Cutting a C₁₃H₁₃ anion with one hexagon into fragments: lower bounds in the Hubbard model

The neutral parent is C₁₃H₁₃, with the SMILES [CH2]C1=CC(=CC=CC=C)C=CC1=C. Its 13 carbons, numbered in that order, have one π orbital each, and the 13 bonds are 1–2–…–9, 10–11–12–13, 2–12 and 4–10. The Hamiltonian is H = −t Σ hᵢⱼ + U Σ nᵢ↑nᵢ↓, where hᵢⱼ = Σσ (c†ᵢσ cⱼσ + h.c.) hops along a bond. Here t = 1 and U = 4, so energies are in units of t.

We bound E₀, the lowest energy of this finite lattice model with 14 π electrons, using interacting pieces of at most six atoms.

Bounds are rounded outwards (lower ones down, upper ones up). Gaps and percentages come from the printed numbers.

From above, the best determinant found, which breaks spin symmetry with |n↑ − n↓| up to 0.88, gives −2.879 and a matrix-product state of bond dimension 200 gives E₀ ≤ −4.584, with a hopping energy of −12.9. For a lower bound, put xᵢ = nᵢ − 1 and qᵢ = xᵢ²/2. Since Σxᵢ = 1, the on-site terms equal 4Σqᵢ + 2, and any multiple μ(Σxᵢ − 1) can be subtracted. If H is cut into pieces, E₀ is at least the sum of their lowest eigenvalues, each taken over all electron numbers N and spins S (Anderson's bound).

Start with the bonds. Each term is shared equally among those of the 13 pieces that contain it. Here μ = 1.8, which leaves a constant of 3.8. Like pieces share a row.

piece | how many | N, S | energy ≥
−h₁₂ + 4q₁ + (4/3)q₂ − 1.8x₁ − 0.6x₂ | 2 | 2, 0 | −1.160
−h₂₃ + (4/3)q₂ + 2q₃ − 0.6x₂ − 0.9x₃ | 5 | 2, 0 | −1.343
−h₂,₁₂ + (4/3)(q₂ + q₁₂) − 0.6(x₂ + x₁₂) | 1 | 2, 0 | −1.442
−h₅₆ + 2(q₅ + q₆) − 0.9(x₅ + x₆) | 4 | 2, 0 | −1.237
−h₈₉ + 2q₈ + 4q₉ − 0.9x₈ − 1.8x₉ | 1 | 2, 0 | −1.042

So E₀ ≥ 3.8 − 2×1.160 − 5×1.343 − 1.442 − 4×1.237 − 1.042 = −12.667. The pieces' ground states disagree: ⟨q₂⟩ is 0.135 in {1, 2} but 0.171 in {2, 12} (the trial state has 0.142). Moving a little of a term to the piece where it contributes the higher energy raises the sum.

The next table tunes the shares, then adds a free-electron piece that spans the whole graph (its minimum is −Σ|one-electron levels|), and then lets overlapping pieces trade terms Sᵢ·Sⱼ, xᵢxⱼ and longer hops that cancel in the sum. Each entry has its own tuned μ. A piece that lies inside a larger one is dropped. A linking piece is a bond that those rings miss, with its neighbours if that makes at most six.

pieces | how many | atoms in each | equal | tuned | free piece | trades | gap/hopping energy | seconds
bonds | 13 | 2 | −12.48 | −12.31 | −9.15 | −9.15 | 35% | 2.7
stars (an atom and its neighbours) | 10 | 3–4 | −6.84 | −5.93 | −5.93 | −5.89 | 10% | 4.2
connected triples | 16 | 3 | −7.73 | −7.11 | −6.94 | −6.80 | 17% | 5.4
hexagons with linking pieces | 7 | 4–6 | −6.64 | −5.53 | −5.53 | −5.39 | 6.2% | 10
connected sets of four | 21 | 4 | −7.39 | −5.69 | −5.69 | −5.53 | 7.3% | 24
bonds with all their neighbours | 10 | 4–6 | −6.55 | −5.42 | −5.42 | −5.28 | 5.4% | 22

For the bonds with all their neighbours, the three steps remove 57%, 0% and 7% of the equal shares' gap.

Here is a whole certificate on the bonds with all their neighbours, with the shares from the column “tuned” rounded. Here μ = 1.05, which leaves a constant of 3.05. Three pieces are left with no terms. A piece's slack is its mean in the trial state less its bound.

piece | copies | N, S | energy ≥ | slack
−0.5h₁₂ − 0.6h₂₃ − 0.25h₂,₁₂ − 0.2h₃₄ + 2q₁ + 1.85q₂ + 1.75q₃ + 0.2q₄ + 0.15q₁₂ − 0.5(x₁ + x₂) − 0.45x₃ − 0.1x₄ − 0.05x₁₂ | 1 | 6, 0 | −1.007 | 0.116
−0.5h₁₂ − 0.4h₂₃ − 0.45h₂,₁₂ − 0.2h₁₁,₁₂ − 0.35h₁₂,₁₃ + 2q₁ + 1.9q₂ + 0.8q₃ + 0.3q₁₁ + 1.4(q₁₂ + q₁₃) − 0.55x₁ − 0.5x₂ − 0.25x₃ − 0.05x₁₁ − 0.4(x₁₂ + x₁₃) | 1 | 6, 0 | −1.130 | 0.080
−0.3h₂,₁₂ − 0.5h₁₀,₁₁ − 0.8h₁₁,₁₂ − 0.65h₁₂,₁₃ + 0.25q₂ + 0.75q₁₀ + 3.05q₁₁ + 2.45q₁₂ + 2.6q₁₃ − 0.05x₂ − 0.35x₁₀ − 0.6(x₁₁ + x₁₂) − 0.65x₁₃ | 1 | 6, 0 | −1.429 | 0.127
−0.8h₃₄ − 0.7h₄₅ − h₄,₁₀ − 0.5h₁₀,₁₁ + 1.45q₃ + 3.5q₄ + q₅ + 3.25q₁₀ + 0.65q₁₁ − 0.35x₃ − 0.8x₄ − 0.2x₅ − 0.7x₁₀ − 0.4x₁₁ | 1 | 5, 1/2 | −1.997 | 0.256
−0.3h₄₅ − 0.95h₅₆ − 0.6h₆₇ + 0.3q₄ + 2.95q₅ + 3.3q₆ + q₇ − 0.15x₄ − 0.85x₅ − 0.7x₆ − 0.3x₇ | 1 | 5, 1/2 | −1.312 | 0.183
−0.05(h₅₆ + h₆₇) + 0.05q₅ + 0.1(q₆ + q₇) − 0.05x₆ | 1 | 3, 1/2 | −0.103 | 0.025
−0.35h₆₇ − (h₇₈ + h₈₉) + 0.6q₆ + 2.9q₇ + 4(q₈ + q₉) − 0.3x₆ − 0.75x₇ − 1.05(x₈ + x₉) | 1 | 5, 1/2 | −1.532 | 0.090

So E₀ ≥ 3.05 − 1.007 − 1.130 − 1.429 − 1.997 − 1.312 − 0.103 − 1.532 = −5.460. The slacks add up to 0.877, which is this certificate's gap up to rounding, and 29% of that lies in the piece on {3, 4, 5, 10, 11}. The best entry in the table of all the cuts gives −5.28 ≤ E₀ ≤ −4.584.